Onsager's bound for 35 line charges in an anisotropic harmonic trap

35 classical line charges (or point vortices) move in a plane: 20 of kind A (charge q = 1) and 15 of kind B (charge q = 4). A pair at distance r has the energy −qq′ ln r, and the trap gives each particle q(x² + 6y²)/2. Enclose the lowest energy E₀.

Bounds are rounded outwards (lower ones down, upper ones up). Gaps come from the printed bounds.

Onsager's idea is to smear each charge over a disc of radius a. By Newton's theorem that can only lower the repulsions, and it adds the self-energy q²(1/8 − ½ ln a). The result is a charged fluid, whose energy is convex in its density, so it can't lie below the fluid's equilibrium.

The fluid. A uniform ellipse with charge Q = 80 and semi-axes X, Y has the inner field 2Q(x/X, y/Y)/(X + Y). To cancel the trap it needs X(X + Y) = 160 and Y(X + Y) = 80/3. So (X + Y)² = 560/3, X = 11.7108 and Y = 1.9518. Its energy is Q²[3/8 − ½ ln((X + Y)/2)] = 6400[3/8 − ¼ ln(140/3)] = −3748.8482.

Smearing also raises a particle's trap energy by (7/8)qa². The two costs are least at a² = (2/7)q, when the disc has the fluid's density, and then total q²(3/8 − ½ ln a). The table uses the unrounded a.
kind | a | cost each | cost in all
A | 0.5345 | 0.688191 | 13.7638
B | 1.069 | 5.465874 | 81.9881
Subtracting 95.7519 gives E₀ ≥ −3844.601.

The best of 300 numerical descents gives −3844.601 ≤ E₀ ≤ −3843.695. Smearing adds 18.57 to each of its second moments Σqx², which the table compares with the fluid's.
axis | fluid's edge | farthest particle | fluid's moment | crystal's | smeared crystal's
x | 11.71 | 10.34 | 2743 | 2721 | 2740
y | 1.95 | 1.53 | 76.19 | 58.12 | 76.69

Overlapping discs account for 9.4% of the gap (uncertified, from unrounded values): 9 AA pairs within 1.07, the closest at 0.82 (1.9%); 33 AB pairs within 1.60, the closest at 1.37 (4.4%) and 15 BB pairs within 2.14, the closest at 1.90 (3.1%). The rest is the smeared crystal's energy above the fluid's. Relative to Σq² = 260, the gap is 0.35%. Other shapes, each at its best size, do no better:
smearing | lower bound | gap
hollow rings | −3857.2 | 5.2%
Gaussian clouds | −3849.62 | 2.3%
discs of one radius, 0.964 | −3851.17 | 2.9%